Three Coulomb attractions of strengths 1, 6 and 6 between masses 3, 4 and 4

In the 3D continuum (ħ = 1), three particles with masses 3, 4 and 4 have
H = p₁²/6 + p₂²/8 + p₃²/8 − 1/r₁₂ − 6/r₁₃ − 6/r₂₃.
E is the bottom of the spectrum at zero total momentum, with no exchange symmetry imposed.

Final and intermediate bounds are rounded outwards (lower ones down, upper ones up), with their coefficients rounded in the safe direction and the minima after the result to the nearest. Gaps come from the printed bounds.

1. Pairs. If the momentum k is conjugate to a separation r, then ak² − g/r is a hydrogen atom, so at least −g²/(4a). A sum of such terms is at least the sum of their minima. If each particle splits its kinetic energy equally among its pairs, they get a = 7/48, 7/48, 1/8, and E ≥ −(1/(7/48) + 36/(7/48) + 36/(1/8))/4 = −948/7 ≥ −135.43.

2. Pairs at zero total momentum. Each of these momenta is conjugate to its pair's separation, and is squared using p₁ + p₂ + p₃ = 0:
k₁₂ = 0.6p₁ − 0.4p₂, k₁₂² = 0.6p₁² + 0.4p₂² − 0.24p₃²
k₁₃ = 3p₁/4 − p₃/4, k₁₃² = 3p₁²/4 − 3p₂²/16 + p₃²/4
k₂₃ = 2p₂/3 − p₃/3, k₂₃² = −2p₁²/9 + 2p₂²/3 + p₃²/3
The kinetic energy is at least 0.0514k₁₂² + 0.248k₁₃² + 0.226k₂₃², term by term:
p₁²: 0.6·0.0514 + (3/4)·0.248 − (2/9)·0.226 ≤ 1/6
p₂²: 0.4·0.0514 − (3/16)·0.248 + (2/3)·0.226 ≤ 1/8
p₃²: −0.24·0.0514 + (1/4)·0.248 + (1/3)·0.226 ≤ 1/8
So E ≥ −(1/0.0514 + 36/0.248 + 36/0.226)/4 ≥ −80.98.

3. Local energy. The positive ψ = exp(−12r₁₂/7 − 72r₁₃/7 − 12r₂₃) cancels every 1/r, and by Barta's inequality E is at least the least value of
Hψ/ψ = −6/7 − 216/7 − 36 − (288/49)·cos θ₁ − (36/7)·cos θ₂ − (216/7)·cos θ₃,
where θᵢ is the triangle's angle at i. With unit vectors eᵢ along the opposite sides, taken round the triangle, Σ wᵢ cos θᵢ = w₁w₂w₃(Σ 1/wᵢ² − |Σ eᵢ/wᵢ|²)/2. Dropping the square leaves ((216/7)·(288/49)/(36/7) + (216/7)·(36/7)/(288/49) + (288/49)·(36/7)/(216/7))/2 = 3099/98. So E ≥ −99.34.

4. A trial state. Any state's mean energy bounds E from above. Put r₁₂ = x + y, r₁₃ = x + z, r₂₃ = y + z, with volume r₁₂r₁₃r₂₃ dx dy dz. For the weight exp(−αx − βy − γz), let Π = αβγ. In units of 1/Π³, the overlap (the integral of 1) is 2(α + β + γ)(αβ + αγ + βγ) − 4Π, and the integral of 1/r₁₂ is 2α²β² + (α + β + γ)Π. By parts, ψ = e^(−F) has ⟨p²⟩ = ⟨∇²F⟩/2. Take ψ = exp(−r₁₂ − 2r₁₃ − 5r₂₃/2).
ψ² has (α, β, γ) = (6, 7, 9), Π = 378 and overlap 2·22·159 − 4·378 = 5484. 1/r₁₂ gives 2·42² + 8316 = 11844, 1/r₁₃ gives 2·54² + 8316 = 14148 and 1/r₂₃ gives 2·63² + 8316 = 16254.
Then p₁² gives 11844 + 2·14148 = 40140, p₂² gives 11844 + (5/2)·16254 = 52479 and p₃² gives 2·14148 + (5/2)·16254 = 68931. The kinetic energy is (1/6)·40140 + (1/8)·52479 + (1/8)·68931 = 87465/4 and the net attraction is 11844 + 6·14148 + 6·16254 = 194256.
Multiplying the exponents by λ gives ⟨H⟩ ≤ 3.9873λ² − 35.422λ. At λ ≈ 4.442, E ≤ −35.422²/(4·3.9873) ≤ −78.66.

Result: −80.98 ≤ E ≤ −78.66. Relative to the trial state's total binding, 78.66, the gaps are 72.2% (equal shares), 2.9% (tuned shares) and 26.3% (local energy). A large basis gives −79.00 (uncertified), 1.98 above the lower bound and 0.34 below the upper.

Since ⟨k²⟩ ≥ ⟨1/r⟩², step 2 also shows that the true ground state has Σ a(⟨1/r⟩ − g/(2a))² ≤ 80.98 − 78.66 = 2.32. Hence
⟨1/r₁₂⟩ lies within √(2.32/0.0514) of 1/(2·0.0514), so between 3.00 and 16.45; the trial state has 9.59.
⟨1/r₁₃⟩ lies within √(2.32/0.248) of 6/(2·0.248), so between 9.0 and 15.2; the trial state has 11.5.
⟨1/r₂₃⟩ lies within √(2.32/0.226) of 6/(2·0.226), so between 10.0 and 16.5; the trial state has 13.2.

Second case. Three particles with masses 3, 4 and 4 have
H = p₁²/6 + p₂²/8 + p₃²/8 − 2/r₁₂ − 2/r₁₃ − 1/r₂₃.

1. Pairs. If each particle splits its kinetic energy equally among its pairs, they get a = 7/48, 7/48, 1/8, and E ≥ −(2·4/(7/48) + 1/(1/8))/4 = −110/7 ≥ −15.715.

2. Pairs at zero total momentum.
k₁₂ = 0.45p₁ − 0.55p₂, k₁₂² = 0.45p₁² + 0.55p₂² − 0.2475p₃²
k₁₃ = 0.45p₁ − 0.55p₃, k₁₃² = 0.45p₁² − 0.2475p₂² + 0.55p₃²
k₂₃ = p₂/2 − p₃/2, k₂₃² = −p₁²/4 + p₂²/2 + p₃²/2
The kinetic energy is at least 0.217k₁₂² + 0.217k₁₃² + 0.118k₂₃², term by term:
p₁²: 0.45·0.217 + 0.45·0.217 − (1/4)·0.118 ≤ 1/6
p₂²: 0.55·0.217 − 0.2475·0.217 + (1/2)·0.118 ≤ 1/8
p₃²: −0.2475·0.217 + 0.55·0.217 + (1/2)·0.118 ≤ 1/8
So E ≥ −(2·4/0.217 + 1/0.118)/4 ≥ −11.336.

3. Local energy. The positive ψ = exp(−24r₁₂/7 − 24r₁₃/7 − 2r₂₃) cancels every 1/r, and by Barta's inequality E is at least the least value of
Hψ/ψ = −24/7 − 24/7 − 1 − (192/49)·cos θ₁ − (12/7)·cos θ₂ − (12/7)·cos θ₃,
where θᵢ is the triangle's angle at i. Dropping the square leaves ((192/49)·(12/7)/(12/7) + (192/49)·(12/7)/(12/7) + (12/7)·(12/7)/(192/49))/2 = 1683/392. So E ≥ −12.151.

4. A trial state. Take ψ = exp(−2r₁₂ − 2r₁₃ − 3r₂₃/2).
ψ² has (α, β, γ) = (8, 7, 7), Π = 392 and overlap 2·22·161 − 4·392 = 5516. 1/r₁₂ gives 2·56² + 8624 = 14896, 1/r₁₃ gives 2·56² + 8624 = 14896 and 1/r₂₃ gives 2·49² + 8624 = 13426.
Then p₁² gives 2·14896 + 2·14896 = 59584, p₂² gives 2·14896 + (3/2)·13426 = 49931 and p₃² gives 2·14896 + (3/2)·13426 = 49931. The kinetic energy is (1/6)·59584 + (1/8)·49931 + (1/8)·49931 = 268961/12 and the net attraction is 2·14896 + 2·14896 + 13426 = 73010.
Multiplying the exponents by λ gives ⟨H⟩ ≤ 4.06335λ² − 13.2360λ. At λ ≈ 1.629, E ≤ −13.2360²/(4·4.06335) ≤ −10.778.

Result: −11.336 ≤ E ≤ −10.778. Relative to the trial state's total binding, 10.778, the gaps are 45.8% (equal shares), 5.2% (tuned shares) and 12.7% (local energy). A large basis gives −10.802 (uncertified).

In the trial state at λ = 1.629, ⟨p₁²⟩ ≈ 28.6647, ⟨p₂²⟩ ≈ 24.0208 and ⟨p₃²⟩ ≈ 24.0208. The pair terms of step 2 then average:
12: 0.217·20.1654 − 2·4.39913 ≈ −4.422, against the minimum −4.608
13: 0.217·20.1654 − 2·4.39913 ≈ −4.422, against the minimum −4.608
23: 0.118·16.8546 − 3.96500 ≈ −1.976, against the minimum −2.119

Third case. Three particles with masses 3, 4 and 4 have
H = p₁²/6 + p₂²/8 + p₃²/8 − 2/r₁₂ − 6/r₁₃ − 1/r₂₃.

1. Pairs. If each particle splits its kinetic energy equally among its pairs, they get a = 7/48, 7/48, 1/8, and E ≥ −(4/(7/48) + 36/(7/48) + 1/(1/8))/4 = −494/7 ≥ −70.58.

2. Pairs at zero total momentum.
k₁₂ = p₁/5 − 0.8p₂, k₁₂² = p₁²/5 + 0.8p₂² − 0.16p₃²
k₁₃ = p₁/2 − p₃/2, k₁₃² = p₁²/2 − p₂²/4 + p₃²/2
k₂₃ = 0.9p₂ − p₃/10, k₂₃² = −0.09p₁² + 0.9p₂² + p₃²/10
The kinetic energy is at least 0.157k₁₂² + 0.284k₁₃² + 0.0782k₂₃², term by term:
p₁²: 0.2·0.157 + (1/2)·0.284 − 0.09·0.0782 ≤ 1/6
p₂²: 0.8·0.157 − (1/4)·0.284 + 0.9·0.0782 ≤ 1/8
p₃²: −0.16·0.157 + (1/2)·0.284 + 0.1·0.0782 ≤ 1/8
So E ≥ −(4/0.157 + 36/0.284 + 1/0.0782)/4 ≥ −41.26.

3. Local energy. The positive ψ = exp(−24r₁₂/7 − 72r₁₃/7 − 2r₂₃) cancels every 1/r, and by Barta's inequality E is at least the least value of
Hψ/ψ = −24/7 − 216/7 − 1 − (576/49)·cos θ₁ − (12/7)·cos θ₂ − (36/7)·cos θ₃,
where θᵢ is the triangle's angle at i. With unit vectors eᵢ along the opposite sides, taken round the triangle, Σ wᵢ cos θᵢ = w₁w₂w₃(Σ 1/wᵢ² − |Σ eᵢ/wᵢ|²)/2. Here that vector's length is at least 7/12 − 49/576 − 7/36 ≥ 0, so the cosine terms are largest on a line with particle 2 in the middle, where they give 576/49 + 36/7 − 12/7 = 744/49. So E ≥ −50.47.

4. A trial state. Take ψ = exp(−r₁₂/2 − 3r₁₃/2 − r₂₃/2).
ψ² has (α, β, γ) = (4, 2, 4), Π = 32 and overlap 2·10·32 − 4·32 = 512. 1/r₁₂ gives 2·8² + 320 = 448, 1/r₁₃ gives 2·16² + 320 = 832 and 1/r₂₃ gives 2·8² + 320 = 448.
Then p₁² gives (1/2)·448 + (3/2)·832 = 1472, p₂² gives (1/2)·448 + (1/2)·448 = 448 and p₃² gives (3/2)·832 + (1/2)·448 = 1472. The kinetic energy is (1/6)·1472 + (1/8)·448 + (1/8)·1472 = 1456/3 and the net attraction is 2·448 + 6·832 + 448 = 6336.
Multiplying the exponents by λ gives ⟨H⟩ ≤ 0.94792λ² − 12.375λ. At λ ≈ 6.527, E ≤ −12.375²/(4·0.94792) ≤ −40.38.

Result: −41.26 ≤ E ≤ −40.38. Relative to the trial state's total binding, 40.38, the gaps are 74.8% (equal shares), 2.2% (tuned shares) and 25.0% (local energy). A large basis gives −40.47 (uncertified).

Since ⟨k²⟩ ≥ ⟨1/r⟩², step 2 also shows that the true ground state has Σ a(⟨1/r⟩ − g/(2a))² ≤ 41.26 − 40.38 = 0.88. Hence
⟨1/r₁₂⟩ lies within √(0.88/0.157) of 2/(2·0.157), so between 4.00 and 8.74; the trial state has 5.71.
⟨1/r₁₃⟩ lies within √(0.88/0.284) of 6/(2·0.284), so between 8.8 and 12.4; the trial state has 10.6.
⟨1/r₂₃⟩ lies within √(0.88/0.0782) of 1/(2·0.0782), so between 3.03 and 9.75; the trial state has 5.71.